Bounds on the spread of a π₁ hole in 1,3,4-thiadiazole

1,3,4-Thiadiazole, C₂H₂N₂S, is the planar ring S–CH–N–N–CH, numbered 1 to 5 in that order. The ring atoms lie on a circle in the yz plane, with z pointing from its centre to S1 and numbers increasing from +z towards +y, and outside bonds are radial. Its bonds, and their symmetric copies, are S1–C2 = 1.73, C2–N3 = 1.31, N3–N4 = 1.34 and C–H = 1.09 Å. Ĥ is the Coulomb Hamiltonian of 6 π electrons (38 more are frozen) in 5 orbitals: π₁² π₂² π₃² of Hartree–Fock (RHF) in cc-pVDZ, and the 2 virtual π combinations closest to the STO-3G space. Its rounded integrals define a finite-basis problem, not the continuum one. Energies are in eV, with totals counted from E(RHF) = −583.271 Eh. The Fock levels are π₁ −16.29 (25% each on N3 and N4), π₂ −10.99 (68% on S1), π₃ −10.66 (33% each on C2 and C5), π₄ 4.88 (33% each on C2 and C5) and π₅ 7.89 (33% each on N3 and N4). Percentages are uncertified weights of orbitals on atoms and, below, of vectors in excitations i → a of the RHF determinant (only the largest are listed).

ψ is the lowest of 28 ¹A₁ states (in C₂v). An electron is suddenly removed from π₁. Bound the probability F(t) that the ion is left less than t above ψ, from k Lanczos steps on the normalized hole state. Their diagonal and off-diagonal elements a_k and b_k are fixed by its first 2k energy moments (ψ comes from an untimed, verified diagonalization). Bounds are rounded outwards. Widths are taken from the printed bounds; other table entries, intermediate steps and diagnostics use unrounded values.

The π₁ spin orbital has occupation 0.9813, and its hole spreads over 39 ²B₁ states with mean a₁ = 16.727, against Koopmans' 16.29. The variance, b₁² = 3.163², is 37% π₂ π₃ → π₅, 24% π₂² → π₄ and 12% π₃² → π₄. By Cantelli, F(13) ≤ 3.163²/(3.163² + 3.727²) ≈ 0.419 and F(25) ≥ 8.273²/(3.163² + 8.273²) ≈ 0.872.

With a₂ = 21.614 and b₂ = 6.412, the orthonormal polynomials at t = 19 are p₁ = 2.273/3.163 = 0.7186 and p₂ = (−2.614×0.7186 − 3.163)/6.412 = −0.7862. So a line at 19 can hold at most 1/(1 + 0.7186² + 0.7862²) ≈ 0.469. It does so when the Lanczos matrix is extended to 3×3 with the diagonal element 19 − 6.412×0.7186/(−0.7862) ≈ 24.9, which gives the rounded weights 0.5095 at 14.1, 0.4685 at 19 and 0.0220 at 30.1. By the Chebyshev–Markov–Stieltjes inequalities, its weight below t, without and with that line, encloses the true one: F(19) is in [0.509, 0.979]. No gap is needed.

The chain goes on with (a, b) = (34.6, 7.7), (34.5, 9.4), …, and 19 steps take 0.8 ms. The table bounds F(t), and its last row the most that any cell of a fine partition of the energy axis can hold:
t | k = 1 | k = 2 | k = 4 | k = 8 | k = 16 | k = 19
13 | [0, 0.419] | [0, 0.280] | [0, 0.044] | [0, 0.008] | [0, 0.001] | [0, 0.001]
15 | [0, 0.771] | [0, 0.768] | [0.127, 0.690] | [0.465, 0.650] | [0.640, 0.641] | [0.640, 0.641]
16 | [0, 0.950] | [0.024, 0.903] | [0.476, 0.710] | [0.613, 0.654] | [0.640, 0.641] | [0.640, 0.641]
17 | [0.007, 1] | [0.181, 0.942] | [0.566, 0.735] | [0.629, 0.660] | [0.640, 0.641] | [0.640, 0.641]
18 | [0.139, 1] | [0.367, 0.963] | [0.600, 0.780] | [0.635, 0.676] | [0.640, 0.648] | [0.643, 0.646]
19 | [0.340, 1] | [0.509, 0.979] | [0.619, 0.862] | [0.637, 0.736] | [0.642, 0.668] | [0.645, 0.647]
21 | [0.645, 1] | [0.685, 0.997] | [0.708, 0.994] | [0.838, 0.980] | [0.909, 0.972] | [0.949, 0.971]
25 | [0.872, 1] | [0.884, 1] | [0.959, 0.998] | [0.966, 0.996] | [0.971, 0.992] | [0.972, 0.991]
any one line | ≤ 1 | ≤ 0.89 | ≤ 0.68 | ≤ 0.65 | ≤ 0.64 | ≤ 0.64

Diagonalization (uncertified) finds the main lines 0.64 at 14.55 (62% π₁ hole), 0.20 at 19.79 (24% π₂² → π₄), 0.12 at 20.63 (45% π₂ π₃ → π₅) and 0.015 at 24.90 (47% π₁ π₂ → π₄). By k = 19, at least 36% of the π₁ hole is provably outside its strongest line.

For each hole, the same bounds on F at a window's two ends bound the weight in it:
hole | occupation | a₁ | b₁ | k | heaviest Ritz line | window | weight in it
π₁ | 0.981 | 16.73 | 3.16 | 19 | 0.640 at 14.55 | 13 to 17 | [0.639, 0.640]
π₂ | 0.989 | 11.18 | 3.13 | 19 | 0.944 at 10.46 | 8 to 12 | [0.944, 0.945]
π₃ | 0.960 | 11.52 | 2.86 | 18 | 0.894 at 10.63 | 9 to 13 | [0.893, 0.894]